The mixture A₁₀B₂ in a three-dimensional trap, with Gaussian forces

Ten bosons A of mass 2 and two bosons B of mass 3 move in ℝ³, each with p²/2m + ½mx² (ħ = ω = 1). A pair at distance r has V = 0.5 exp(−r²/2.25) for AA, V = −2 exp(−r²/2.25) for AB and V = 0.5 exp(−r²/2.25) for BB. E is the ground-state energy.

Bounds, including those on the pairs' levels, are rounded outwards (lower ones down, upper ones up). The gap and percentages come from the printed numbers.

The total mass is 20 + 6 = 26. Post's identity makes H − 3/2 a sum of pair terms ½wp² + ½kr² + V, with k = mm′/26 and w = (m + m′)²/(26mm′). Bazley's projection certifies their levels.
pair | number | k | w | √(wk) | first order | level ≥
AA | 45 | 2/13 | 2/13 | 0.15385 | 0.2308 + 0.2880 | 0.4706
AB | 20 | 3/13 | 25/156 | 0.1923 | 0.2885 − 1.2467 | −1.2083
BB | 1 | 9/26 | 2/13 | 0.2308 | 0.3462 + 0.3388 | 0.6609
So E ≥ 1.5 + 45 × 0.4706 − 20 × 1.2083 + 0.6609 = −0.8281.

The internal kinetic energy of A₁₀ and B₂ can be reshared, since any normalized mix of pᵢ − P/N, pⱼ − P′/N′ and two species' relative momentum is conjugate to r, with P and P′ their total momenta. A share s from N bosons of total mass M gives like pairs w = 4s/M, and n unlike pairs √w = Σ√(s(N − 1)²/Mn) + √((M + M′)²/26MM′n). A gives 0.111 (was 10/13) to AA and 0.889 (was 3/13) to AB; B gives 0.995 (was 10/13) to AB and 0.005 (was 3/13) to BB (0.62 s to optimize).
pair | w, rounded down | √(wk) | first order | level ≥
AA | 0.111 × 1/5 ≥ 0.022200 | 0.05844 | 0.0877 + 0.3957 | 0.3974
AB | [√(0.889 × 81/400) + √(0.995 × 1/120) + √(13/1200)]² ≥ 0.38369 | 0.29756 | 0.4463 − 1.0137 | −0.8249
BB | 0.005 × 2/3 ≥ 0.0033333 | 0.03397 | 0.0510 + 0.4690 | 0.4991
Now E ≥ 1.5 + 45 × 0.3974 − 20 × 0.8249 + 0.4991 = 3.3841.

From above take exp(−½Σar²), with a = 0.1 for AA, 0.53 for AB and 0.38 for BB. A pair has ⟨r²⟩ = (3/2)R and ⟨exp(−r²/2.25)⟩ = (1 + R/2.25)^(−3/2), where R is its resistance in a network of conductances a. Modes within A have stiffness 10 × 0.1 + 2 × 0.53 = 2.06 and within B have stiffness 10 × 0.53 + 2 × 0.38 = 6.06. Energies are rounded up.
pair | R | (3/4)a(1/m + 1/m′) | (3/4)kR | ⟨V⟩ | all such pairs
AA | 2/2.06 ≈ 0.9709 | 0.0750 | 0.1121 | 0.2920 | 21.5595
AB | (9/10)/2.06 + (1/2)/6.06 + 1/10.60 ≈ 0.6137 | 0.3313 | 0.1063 | −1.3928 | −19.1040
BB | 2/6.06 ≈ 0.33003 | 0.1900 | 0.0857 | 0.4072 | 0.6829
With the centre of mass, E ≤ 4.6384.

So 3.3841 ≤ E ≤ 4.6384. The gap 1.2543 is 3.0% of the trial state's Σ|⟨V⟩| = 41.4, and resharing closed 77% of Post's. Gaussians of the unrounded widths overshoot the reshared levels by totals of 1.0732 for AA, 0.1455 for AB and 0.0014 for BB, leaving 0.0342 for the trial state's extra kinetic energy and rounding. Attraction wins, as E is below the free 18. Without the trap this state has internal energy −4.117 or less, so some of the atoms bind by themselves.

Changing only AB gives:
V for AB | A's share to AB | Post | reshared | upper
2 exp(−r²/2.25) | 0.25 | 42.881 | 42.885 | 46.539
−exp(−r²/2.25) | 0.8 | 15.007 | 17.202 | 17.989
−4 exp(−r²/2.25) | 0.942 | −34.563 | −26.903 | −24.844